Ground-state conditions that use the Hamiltonian: 4 electrons in 7 orbitals of vinyllithium with its Li–C2–C3–H5 dihedral at 0°

Vinyllithium (C₂H₃Li, SMILES [Li]C=C, with its heavy atoms numbered from the left), with its Li–C2–C3–H5 dihedral at 0°. Bond lengths in Å: Li–C2 1.88; C2–C3 1.33. We keep 4 electrons in 7 localized RHF/6-31G orbitals, and freeze the other 14. Filled in the mean field: 1 = σ(Li–C2), 2 = π(C2–C3). Empty: 3 = sp(Li), 4 = p(Li), 5 = p′(Li), 6 = σ*(Li–C2), 7 = π*(C2–C3).

H = Σ h_pq E_pq + ½ Σ (pq|rs)(E_pq E_rs − δ_qr E_ps), where E_pq = a_p†a_q + b_p†b_q, and a and b annihilate up and down electrons. Our bounds are for this finite model, defined by these rounded integrals, with h_pq = h_qp, (pq|rs) = (qp|rs) = (rs|pq) and all others zero. Repulsion integrals under 5 were replaced by their mean field. All energies are in millihartree.
h11 = −1643, h22 = −1431, h33 = −622, h44 = −691, h55 = −658, h66 = −816, h77 = −1250, h13 = 47, h15 = 48, h16 = 219, h24 = 110, h27 = −174, h35 = 21, h36 = −84, h47 = 2, h56 = 1
(11|11) = 575, (11|22) = 356, (11|33) = 178, (11|44) = 218, (11|55) = 209, (11|66) = 335, (11|77) = 425, (22|22) = 428, (22|33) = 146, (22|44) = 190, (22|55) = 181, (22|66) = 248, (22|77) = 446, (33|33) = 269, (33|44) = 202, (33|55) = 207, (33|66) = 171, (33|77) = 147, (44|44) = 213, (44|55) = 191, (44|66) = 197, (44|77) = 194, (55|55) = 214, (55|66) = 190, (55|77) = 182, (66|66) = 250, (66|77) = 276, (77|77) = 506
(12|12) = 22, (14|14) = 6, (15|15) = 6, (16|16) = 62, (17|17) = 38, (24|24) = 17, (26|26) = 9, (27|27) = 129, (34|34) = 29, (35|35) = 31, (36|36) = 6, (45|45) = 13, (46|46) = 28, (47|47) = 11, (56|56) = 22, (67|67) = 8
(11|13) = −22, (11|15) = −15, (11|16) = −109, (11|24) = −27, (11|27) = 108, (11|36) = 18, (11|47) = −21, (11|56) = 5, (22|13) = −12, (22|15) = −17, (22|16) = −55, (22|24) = −55, (22|27) = −16, (22|35) = −10, (22|36) = 10, (22|47) = 9, (22|56) = −20, (33|16) = 9, (33|24) = 10, (33|27) = 8, (44|24) = 5, (44|27) = 12, (44|36) = 13, (55|16) = 7, (55|36) = 12, (66|13) = −7, (66|16) = −36, (66|24) = −8, (66|27) = 48, (66|36) = 13, (66|47) = −8, (66|56) = 7, (77|13) = −16, (77|15) = −17, (77|16) = −85, (77|24) = −62, (77|27) = 27, (77|35) = −8, (77|36) = 11, (77|56) = −13
(12|17) = 27, (12|46) = 12, (12|67) = −8, (13|16) = 8, (13|27) = −6, (14|26) = 6, (14|34) = 7, (14|46) = 11, (15|16) = 6, (15|35) = 7, (15|56) = 9, (16|24) = 16, (16|27) = −36, (16|47) = 11, (17|46) = 13, (17|67) = −13, (24|27) = 9, (26|34) = 5, (26|46) = 9, (27|35) = 6, (27|47) = −34, (27|56) = 12, (34|46) = 17, (35|56) = 16

We want to raise a lower bound on the energy E of the lowest singlet by using that it is an eigenstate, and not just any state. The variational 2-RDM (two-electron reduced density matrix) lower bound, or bootstrap, is a semidefinite program. Its unknowns are the one- and two-body moments (expectation values), and it minimizes ⟨H⟩ under conditions that the true state meets. The moments that it finds, the minimizer, need not be those of any state. They can be taken real, and averaged over spin rotations and the changes of orbitals' signs that leave H unchanged. They obey the sum rules ⟨N⟩ = 4, ⟨E_pq N⟩ = 4⟨E_pq⟩ and ⟨S²⟩ = 0, with ⟨b_p†a_q S₊⟩ = 0 since S₊ = Σ a_p†b_p annihilates a singlet. The usual conditions are ⟨O†O⟩ ≥ 0 for every O that removes two electrons (the P condition), adds two (Q) or moves one (G), and each splits into a singlet and a triplet block by the spin of O. We first tried the removal, attachment and spin-flip conditions below on top of P, Q and G, with thresholds just under the exact ones, but together they closed under 1% of the gap. So, to give them more to do, we start with P and Q alone. At each step we try further conditions, going on to larger ones, up to a limit, if none gains much. We shortlist them by their results, and from that list keep the cheapest that gains at least half as much as the best.

For orbital 1, say, α1 = a1†a1, β1 = b1†b1, α1′ = 1 − α1, n1 = E11, m1 = 2 − n1, S1 is its spin, and s1 and d1 project on single and double occupation. A configuration lists the number of electrons in each orbital. The upper bound comes from a trial state, here the lowest singlet eigenvector, at −3801.879. Its main configurations, with their weights rounded down, are 2200000 94.9%, 2000002 3.1%, 1100011 0.47%, 0200020 0.45%, 2001001 0.16%, 1101010 0.13%. Numbers are computed in floating point unless they are called proved. Proved bounds are rounded outwards. Unproved energies and gains can be off by 1 in their last digit, as we round them so that they add up. Working uses the printed numbers, an expectation value given without working uses the unrounded moments, and a 0 may be a small number rounded.

If O takes the state into sectors whose energies are all at least E + Δ, then ⟨O†[H, O]⟩ ≥ Δ⟨O†O⟩. With O a combination of single annihilators (removal) or creators (attachment), this is a matrix condition on the two-body moments, as in the extended Koopmans theorem. For spin flips, O is a combination of the a_p†b_q, and we add the same inequality for O†, which cancels the three-body terms.

We need proved thresholds Δ. The trial state proves E ≤ −3801.878, and P, Q and G prove these bounds on the neighbouring sectors, all rounded outwards.
Removing an electron gives a doublet, at least −3485.682. So removal energies are at least −3485.682 − (−3801.878) ≥ 316.
Adding an electron gives a doublet, at least −3786.567. So attachment energies are at least −3786.567 − (−3801.878) ≥ 15.
Flipping a spin gives a triplet, at least −3703.543. So spin-flip energies are at least −3703.543 − (−3801.878) ≥ 98.

Step 1. P and Q give −3861.766, which leaves a gap of 59.887. We show a few of the moments, rounded, in units of 10⁻³. We mostly pick ones that differ a lot from the trial state's, or that a test below depends on.
moment | meaning | trial state | minimizer
m1 | holes in σ(Li–C2) | 23 | 231
n3 | electrons in sp(Li) | 2 | 115
n6 | electrons in σ*(Li–C2) | 19 | 113
m1m2 | holes in σ(Li–C2) times holes in π(C2–C3) | 9 | 331
E63 | an electron from sp(Li) to σ*(Li–C2) | 5 | 96
E31E72 | electrons from σ(Li–C2) to sp(Li) and from π(C2–C3) to π*(C2–C3) | 44 | 650
E61E72 | electrons from σ(Li–C2) to σ*(Li–C2) and from π(C2–C3) to π*(C2–C3) | 133 | 835
Against the trial state, the minimizer changes the terms of H that move no electrons by +92.23. Among the others, it saves most on moving two electrons from σ(Li–C2) and π(C2–C3) to σ*(Li–C2) and π*(C2–C3) (−50.53), then an electron from π(C2–C3) to π*(C2–C3) (−28.59), then a pair from π(C2–C3) to π*(C2–C3) (−22.38).
With K = n3 + n4 + n5 + n6 + n7 electrons excited, ⟨K(K − 1)⟩/⟨K⟩ would be 1 for double excitations alone. It is 1.01 in the trial state and 2.36 in the minimizer, whose excitations come in larger bunches.

The largest Δ at which each condition holds in the trial state is 326 for removal, 23 for attachment and 165 for spin flips, and in the minimizer 218, 32 and 55. That leaves out the eigenvectors of the right-hand side's matrix with eigenvalues under 0.0001.

At each step we search separately for broken removal, attachment and spin-flip inequalities, and reserve up to two numbered tests for them in this step, and up to one in each later step, even if other kinds of test promise more. To find the other numbered tests, we scan thousands of simple inequalities at the minimizer, and pick a few that it breaks, favouring short ones with a large estimated gain.

(1) This tests the energy of flipping a spin in σ(Li–C2), sp(Li) and σ*(Li–C2), with O = a1†b3 + 4 a3†b3 + 2 a6†b3. We write out the commutator's largest terms, with the moments as plain numbers, and add the others last.
⟨[O†, [H, O]]⟩ = ⟨222 + 479 E31 + 765 E63m1 − 555.5 E63n7 + 491 E63m2 + 298.5 m1n6 − 452 n6 + …⟩ = 222 + 479(0.3157) + 765(0.1479) − 555.5(0.1526) + 491(0.1509) + 298.5(0.2012) − 452(0.1134) + (−57.67) ≈ 426.82
⟨O†O + OO†⟩ = ⟨1 − ½ m1 + (35/2) n3 + 2 n6 − 32 d3 + ½ m1n3 − 2 n3n6 + ⅔ S1·S3 + (8/3) S3·S6 + 4 E31 − 8 E31n3 + 2 E61 − (8/3) E61n3 − (4/3) E31E63 + 8 E63 − 16 n3E63⟩ = 5.4561
With Δ = 98, ⟨[O†, [H, O]]⟩ − Δ⟨O†O + OO†⟩ = 426.82 − 98(5.4561) ≈ −107.88, which is impossible. The trial state gives 118.82. Mixing in 107.88/226.7 ≈ 48% of the trial state would repair it, so alone it can close at most that much of the gap.

(2) This tests the energy of removing an electron from σ(Li–C2), sp(Li) and σ*(Li–C2), with O = b1 + 2 b3 + 2 b6.
⟨O†[H, O]⟩ = ⟨376 + 579.5 E31 + 985 E63m1 + 708.5 m1n6 − 789 E63n7 + 761 E63m2 − 487.5 n6n7 + …⟩ = 376 + 579.5(0.3157) + 985(0.1479) + 708.5(0.2012) − 789(0.1526) + 761(0.1509) − 487.5(0.1979) + (−142.81) ≈ 602.33
⟨O†O⟩ = ⟨1 − ½ m1 + 2 n3 + 2 n6 + 2 E31 + 2 E61 + 4 E63⟩ = 2.5974
With Δ = 316, ⟨O†[H, O]⟩ − Δ⟨O†O⟩ = 602.33 − 316(2.5974) ≈ −218.45, which is impossible. The trial state gives 29.01.

Erdahl's T2 condition is ⟨O†O + OO†⟩ ≥ 0 for any sum O of products of a creator followed by two annihilators. The three-body terms cancel.
(3) This tests the amplitude for moving two electrons from σ(Li–C2) and π(C2–C3) to σ*(Li–C2) and π*(C2–C3) with the T2 operators u = b7†a6a7, v = b2†a2a3 and w = b7†a1a2, writing (u,v) for ⟨u†v + vu†⟩.
(u,u) = ⟨α6α7β7′ + α6′α7′β7⟩ = ⟨β7 + α6α7 − α6β7 − α7β7⟩ = 81 + 52 − 47 − 77 = 9
(v,v) = ⟨α2β2′α3 + α2′β2α3′⟩ = ⟨α2′ − α2′β2′ − α2′α3 + β2′α3⟩ = 83 − 77 − 29 + 29 = 6
(w,w) = ⟨α1α2β7′ + α1′α2′β7⟩ = ⟨1 − α1′ − α2′ − β7 + α1′α2′ + α1′β7 + α2′β7⟩ = 1000 − 115 − 83 − 81 + 82 + 81 + 77 = 961
(u,v) = 0
(u,w) = ⟨a6†a7†a2a1⟩ = 215
(v,w) = ⟨a3†b7†b2a1⟩ = 170
For O = 4u + 3v − w, (O,O) = 16(9) + 9(6) + 961 + 24(0) − 8(215) − 6(170) = −1581, which is impossible. The trial state gives 729. So alone it can close at most 1581/2310 ≈ 68% of the gap.

T1 is like T2, but for products of three annihilators. Braces limit O to some orbitals. Three sets in braces give the orbitals for each of O's three factors. Doublet or quartet limits O to that spin.
A condition's cost is its number of Lagrange multipliers: one for an equation or inequality, and r(r + 1)/2 for each spin block with r rows, which makes 3724 for P, Q and G. Its least eigenvalue is that of its matrix at the current minimizer, in the moments' units, with a row for each distinct product of operators. Its gain is the rise in the bound when we add it and solve again.
To search for good orbitals for a type of condition, we estimate the gains of many choices, solve with up to three of the most promising, and list the best. Other candidates may just take the orbitals of a numbered test. In all we solve with 14 conditions, and list 11.
condition | cost | least eigenvalue | gain
(1) alone | 1 | – | 1.139
(2) alone | 1 | – | 15.943
(3) alone | 1 | – | 10.662
(3) with any coefficients | 6 | −65 | 11.007
attachment energies ≥ 15 | 28 | – | 0.000
removal energies ≥ 316 | 28 | – | 16.524
doublet T1 on {1,6}{2,7}{2,7} | 36 | −162 | 41.373
quartet T2 on {1,2,7} | 45 | −100 | 23.229
triplet G | 1225 | −17 | 2.758
spin-flip energies ≥ 98 | 1225 | – | 5.897
singlet G | 1225 | −402 | 57.243
We keep doublet T1 on {1,6}{2,7}{2,7}, and the gap falls to 18.514.

Step 2.
moment | meaning | trial state | minimizer
m1 | holes in σ(Li–C2) | 23 | 78
n3 | electrons in sp(Li) | 2 | 25
m1m2 | holes in σ(Li–C2) times holes in π(C2–C3) | 9 | 97
E61E42 | electrons from σ(Li–C2) to σ*(Li–C2) and from π(C2–C3) to p(Li) | −65 | −274
E61E72 | electrons from σ(Li–C2) to σ*(Li–C2) and from π(C2–C3) to π*(C2–C3) | 133 | 344
⟨K(K − 1)⟩/⟨K⟩ is 1.80, against 1.01 in the trial state.

(4) This tests the energy of removing an electron from σ(Li–C2) and sp(Li), with O = b1 + 8 b3.
⟨O†[H, O]⟩ = ⟨370 + 2109.5 E31 + 5741 m1n3 − 4640 n3n7 + 4624 m2n3 − 269 E31E72 + 1160 E63 + …⟩ = 370 + 2109.5(0.1068) + 5741(0.0331) − 4640(0.0347) + 4624(0.034) − 269(0.352) + 1160(0.0241) + (−14.35) ≈ 700.45
⟨O†O⟩ = ⟨1 − ½ m1 + 32 n3 + 8 E31⟩ = 2.626
With Δ = 316, ⟨O†[H, O]⟩ − Δ⟨O†O⟩ = 700.45 − 316(2.626) ≈ −129.37, which is impossible. The trial state gives 37.84. So alone it can close at most 129.37/167.21 ≈ 77% of the gap.

(5) This tests the amplitude for moving a pair from σ(Li–C2) to σ*(Li–C2) with the T2 operators u = b2†b1a6, v = b4†a6b6 and w = b4†a1b1.
(u,u) = ⟨β1β2′α6 + β1′β2α6′⟩ = ⟨β1′ − β1′β2′ − β1′α6 + β2′α6⟩ = 39 − 23 − 22 + 13 = 7
(v,v) = ⟨β4′α6β6 + β4α6′β6′⟩ = ⟨β4 − β4α6 − β4β6 + α6β6⟩ = 8 − 6 − 4 + 17 = 15
(w,w) = ⟨α1β1β4′ + α1′β1′β4⟩ = ⟨1 − α1′ − β1′ − β4 + α1′β1′ + α1′β4 + β1′β4⟩ = 1000 − 39 − 39 − 8 + 25 + 3 + 4 = 946
(u,v) = ⟨−b2†b6†b4b1⟩ = −6
(u,w) = ⟨a6†b4†b2a1⟩ = −74
(v,w) = ⟨a6†b6†b1a1⟩ = −125
For O = 6u + 6v + w, (O,O) = 36(7) + 36(15) + 946 + 72(−6) + 12(−74) + 12(−125) = −1082, which is impossible. The trial state gives 420. So alone it can close at most 1082/1502 ≈ 72% of the gap.

The stability condition is ⟨[O†, [H, O]]⟩ ≥ 0 for every combination O of the E_pq, which keeps N and S and so can't lower the energy.
We solve with 15 conditions, and list 11.
condition | cost | least eigenvalue | gain
(4) alone | 1 | – | 1.193
(5) alone | 1 | – | 1.935
(5) with any coefficients | 6 | −17 | 2.197
removal energies ≥ 316 | 28 | – | 2.104
attachment energies ≥ 15 | 28 | – | 0.000
quartet T2 on {1,2,7} | 45 | −8.1 | 1.533
doublet T1 on {1,6}{1,6}{2,4,7} | 78 | −31 | 7.134
triplet G | 1225 | −12 | 2.874
stability condition | 1225 | – | 0.000
singlet G | 1225 | −102 | 16.309
spin-flip energies ≥ 98 | 1225 | – | 0.436
The last addition has cut the gain of quartet T2 on {1,2,7} from 23.229 to 1.533. We keep singlet G, and the gap falls to 2.205.

Step 3. The unit is now 10⁻⁴.
moment | meaning | trial state | minimizer
d7 | π*(C2–C3) doubly occupied | 331 | 353
m1m2 | holes in σ(Li–C2) times holes in π(C2–C3) | 91 | 250
S4·S6 | spin correlation of p(Li) and σ*(Li–C2) | −6 | −29
E71² | a pair from σ(Li–C2) to π*(C2–C3) | −693 | −1101
E76² | a pair from σ*(Li–C2) to π*(C2–C3) | 72 | 109
⟨K(K − 1)⟩/⟨K⟩ is 1.30, against 1.01 in the trial state.

(6) This tests the amplitude for moving a pair from π(C2–C3) to π*(C2–C3) with the T2 operators u = a6†a2a7, v = b7†a2b6 and w = b2†b6a7.
(u,u) = ⟨α2α6′α7 + α2′α6α7′⟩ = ⟨α7 + α2′α6 − α2′α7 − α6α7⟩ = 374 + 37 − 374 − 35 = 2
(v,v) = ⟨α2β6β7′ + α2′β6′β7⟩ = ⟨β6 − α2′β6 + α2′β7 − β6β7⟩ = 110 − 40 + 347 − 35 = 382
(w,w) = ⟨β2′β6α7 + β2β6′α7′⟩ = ⟨1 − β2′ − β6 − α7 + β2′β6 + β2′α7 + β6α7⟩ = 10000 − 399 − 110 − 374 + 37 + 347 + 28 = 9529
(u,v) = ⟨a7†b7†b6a6⟩ = 55
(u,w) = ⟨a6†b6†b2a2⟩ = −85
(v,w) = ⟨a7†b7†b2a2⟩ = −1760
For O = 12u − 6v − w, (O,O) = 144(2) + 36(382) + 9529 − 144(55) − 24(−85) + 12(−1760) = −3431, which is impossible. The trial state gives 1359.

(7) X = α2′ + β7 − α4 − α7 takes integer values, so X(X − 1) ≥ 0.
⟨½X(X − 1)⟩ = ⟨α4 + α7 − α2′α4 − α2′α7 + α2′β7 + α4α7 − α4β7 − α7β7⟩ = 38 + 374 − 38 − 374 + 347 + 14 − 21 − 353 = −13, which is impossible. The trial state gives 2.2.

We can ask that a few orbitals have a positive reduced density matrix, with only the electron numbers and spins that the other orbitals can complete. Its higher moments are new unknowns, shared with any other condition on those orbitals. A density matrix has a row for each allowed state. Higher moments are chosen to make the least eigenvalue as large as possible, even where kept conditions share them.
We solve with 13 conditions, and list 9.
condition | cost | least eigenvalue | gain
(6) with any coefficients | 6 | −19 | 0.355
attachment energies ≥ 15 | 28 | – | 0.000
removal energies ≥ 316 | 28 | – | 0.001
quartet T2 on {2,4,7} | 45 | −28 | 0.447
doublet T1 on {7}{1,2}{1,2,6,7} | 55 | −23 | 0.168
density matrix of {2,4,7} | 91 | −3.4 | 0.550
density matrix of {2,6,7} | 91 | −2.8 | 0.574
spin-flip energies ≥ 98 | 1225 | – | 0.000
triplet G | 1225 | −30 | 0.516
We keep (6) with any coefficients, and the gap falls to 1.850.

Step 4.
moment | meaning | trial state | minimizer
d7 | π*(C2–C3) doubly occupied | 331 | 355
m1m2 | holes in σ(Li–C2) times holes in π(C2–C3) | 91 | 230
m1n7 | holes in σ(Li–C2) times electrons in π*(C2–C3) | 126 | 230
E71² | a pair from σ(Li–C2) to π*(C2–C3) | −693 | −1033
E71E12 | electrons from σ(Li–C2) to π*(C2–C3) and from π(C2–C3) to σ(Li–C2) | 10 | −18
Against the trial state, the minimizer changes the terms of H that move no electrons by +3.31. Among the others, it saves most on moving a pair from σ(Li–C2) to π*(C2–C3) (−1.29), then two electrons from σ(Li–C2) and π(C2–C3) to σ*(Li–C2) and π*(C2–C3) (−0.87), then an electron from π(C2–C3) to π*(C2–C3) (−0.78).
⟨K(K − 1)⟩/⟨K⟩ is 1.24, against 1.01 in the trial state.

(8) This tests the amplitude for moving an electron from p(Li) to π*(C2–C3) with the T2 operators u = b7†a2a7, v = b1†a1a2, w = b1†a1a7 and x = b7†a2a4.
(u,u) = ⟨α2α7β7′ + α2′α7′β7⟩ = ⟨α7 − α2′α7 + α2′β7 − α7β7⟩ = 385 − 378 + 350 − 355 = 2
(v,v) = ⟨α1β1′α2 + α1′β1α2′⟩ = ⟨β1′ − α1′β1′ + α1′α2′ − β1′α2′⟩ = 145 − 94 + 50 − 65 = 36
(w,w) = ⟨α1β1′α7 + α1′β1α7′⟩ = ⟨α1′ − α1′β1′ − α1′α7 + β1′α7⟩ = 145 − 94 − 53 + 63 = 61
(x,x) = ⟨α2α4β7′ + α2′α4′β7⟩ = ⟨α4 − α2′α4 + α2′β7 − α4β7⟩ = 33 − 33 + 350 − 21 = 329
(u,v) = ⟨a1†b7†b1a7⟩ = −10
(u,w) = ⟨−a1†b7†b1a2⟩ = 19
(u,x) = ⟨a7†a4 − a7†a4α2′ − a7†a4β7⟩ = 44 − 45 − 58 = −59
(v,w) = ⟨−a7†a2α1′ + a7†a2β1′⟩ = −10 + 30 = 20
(v,x) = ⟨a1†b7†b1a4⟩ = 1
(w,x) = 0
For O = 6u + 2v − 2w + x, (O,O) = 36(2) + 4(36) + 4(61) + 329 + 24(−10) − 24(19) + 12(−59) − 8(20) + 4(1) − 4(0) = −771, which is impossible. The trial state gives 180. So alone it can close at most 771/951 ≈ 81% of the gap.

We solve with 22 conditions, and list 12. From a long list like this one we also drop some at random, but never the best of all.
condition | cost | least eigenvalue | gain
(8) alone | 1 | – | 0.192
(8) with any coefficients | 10 | −17 | 0.205
attachment energies ≥ 15 | 28 | – | 0.000
removal energies ≥ 316 | 28 | – | 0.000
density matrix of {2,6,7} | 91 | −0.83 | 0.219
density matrix of {1,2,7} | 91 | −4.3 | 0.624
doublet T1 on {1,2}{1,6,7}{2,6,7} | 171 | −18 | 0.258
T1 on {1,2,4,7} | 220 | −38 | 0.439
doublet T1 on {6,7}{1,2,4}{1,2,4,6,7} | 465 | −32 | 0.852
quartet T2 on {1,2,4,6,7}†{1,6,7}{2,6,7} | 465 | −28 | 0.698
spin-flip energies ≥ 98 | 1225 | – | 0.000
triplet G | 1225 | −25 | 0.341
We keep the density matrix of {1,2,7}, and the gap falls to 1.226.

Step 5.
moment | meaning | trial state | minimizer
d7 | π*(C2–C3) doubly occupied | 331 | 345
m1m2 | holes in σ(Li–C2) times holes in π(C2–C3) | 91 | 163
m1n7 | holes in σ(Li–C2) times electrons in π*(C2–C3) | 126 | 206
S1·S6 | spin correlation of σ(Li–C2) and σ*(Li–C2) | −54 | −66
E71E62 | electrons from σ(Li–C2) to π*(C2–C3) and from π(C2–C3) to σ*(Li–C2) | −463 | −645

(9) W = 5 S1·S6 − 3 S2·S6 vanishes unless σ*(Li–C2) has an unpaired electron. If only orbital 1 has one too, W ≥ −15/4, and if only 2 has, W ≥ −¾. If both have, W is ½ in the quartet and −4 or 3 in the doublets. So W ≥ −4 s6.
⟨4 s6 + 5 S1·S6 − 3 S2·S6⟩ = 4(85) + 5(−66) − 3(17) = −41, which is impossible. The trial state gives 41. So alone it can close at most 41/82 ≈ 50% of the gap.

(10) This tests the amplitude for moving an electron from p(Li) to π*(C2–C3) with the T2 operators u = b7†a2a7, v = b2†a2a7, w = b4†a2a4 and x = b7†a2a4.
(u,u) = ⟨α2α7β7′ + α2′α7′β7⟩ = ⟨α7 − α2′α7 + α2′β7 − α7β7⟩ = 385 − 369 + 335 − 345 = 6
(v,v) = ⟨α2β2′α7 + α2′β2α7′⟩ = ⟨α2′ − α2′β2′ − α2′α7 + β2′α7⟩ = 396 − 356 − 369 + 335 = 6
(w,w) = ⟨α2α4β4′ + α2′α4′β4⟩ = ⟨α4 − α2′α4 + α2′β4 − α4β4⟩ = 31 − 31 + 22 − 6 = 16
(x,x) = ⟨α2α4β7′ + α2′α4′β7⟩ = ⟨α4 − α2′α4 + α2′β7 − α4β7⟩ = 31 − 31 + 335 − 17 = 318
(u,v) = ⟨b7†b2α2′ − b7†b2α7⟩ = −43 − (−39) = −4
(u,w) = ⟨−a4†b7†b4a7⟩ = −12
(u,x) = ⟨a7†a4 − a7†a4α2′ − a7†a4β7⟩ = 47 − 47 − 56 = −56
(v,w) = ⟨−a7†b4†b2a4⟩ = −5
(v,x) = ⟨−a7†b7†b2a4⟩ = −28
(w,x) = ⟨b7†b4α2′ − b7†b4α4⟩ = 56 − 7 = 49
For O = 7u + 4v + 2w + x, (O,O) = 49(6) + 16(6) + 4(16) + 318 + 56(−4) + 28(−12) + 14(−56) + 16(−5) + 8(−28) + 4(49) = −680, which is impossible. The trial state gives 128.

We solve with 22 conditions, and list 13.
condition | cost | least eigenvalue | gain
(9) alone | 1 | – | 0.019
attachment energies ≥ 15 | 28 | – | 0.000
removal energies ≥ 316 | 28 | – | 0.000
(9) for every choice of orbitals | 210 | – | 0.019
(10) for every choice of orbitals | 210 | – | 0.101
density matrices of {1,2,6}, {1,4,6}, {2,4,7} and {2,6,7} | 364 | −2.1 | 0.440
T2 on {2,4,7} | 423 | −16 | 0.159
doublet T1 on {1,6}{2,7}{1,2,3,4,7} | 465 | −28 | 0.360
doublet T1 on {6,7}{1,2,4}{1,2,4,6,7} | 465 | −22 | 0.343
T1 on {1,2,4,6,7} | 875 | −28 | 0.586
doublet T1 on {1,6,7}{2,3,7}{1,2,4,7} | 1128 | −29 | 0.453
triplet G | 1225 | −27 | 0.258
spin-flip energies ≥ 98 | 1225 | – | 0.000
We keep the density matrices of {1,2,6}, {1,4,6}, {2,4,7} and {2,6,7}, and the gap falls to 0.786.

How much does the threshold matter? The least removal energy, from the sectors' lowest eigenvalues, is 319.2. We impose the removal condition with several thresholds, valid or not.
Δ | bound at the start | with our other additions
266 | −3856.209 | −3802.665
316 | −3845.242 | −3802.665
331 | −3840.831 | −3802.658
376 | over 100 above the trial state | over 100 above the trial state
426 | over 100 above the trial state | over 100 above the trial state
From Δ = 376 on, a result lies above the trial state's −3801.879. So a threshold that is only guessed can give a false bound.

T2′ extends T2 by letting each of its two squares add its own single annihilators, on any of the same orbitals, to O.
Our five additions cost 1722. Leaving out each addition in turn would lose 0.015, 9.787, 0.000, 0.342 and 0.440. So (6) with any coefficients could now be dropped. For comparison, P, Q and G leave 1.805 alone, or 0.017 with all of T2′.

For the conditions that we kept, the Lagrange multipliers write H as a constant plus terms with nonnegative expectation values (a sum-of-squares certificate, too long to print). Rounding them and the trial state, checking in exact arithmetic and rounding the result outwards proves −3802.665 ≤ E ≤ −3801.878.
Evaluating the certificate in the trial state shows where the remaining gap is, rounded so as to add up: 0.173 in P, 0.026 in Q, 0.041 in doublet T1 on {1,6}{2,7}{2,7}, 0.412 in singlet G, 0.057 in the density matrix of {1,2,7} and 0.077 in the density matrices of {1,2,6}, {1,4,6}, {2,4,7} and {2,6,7}. The other condition has under 0.001.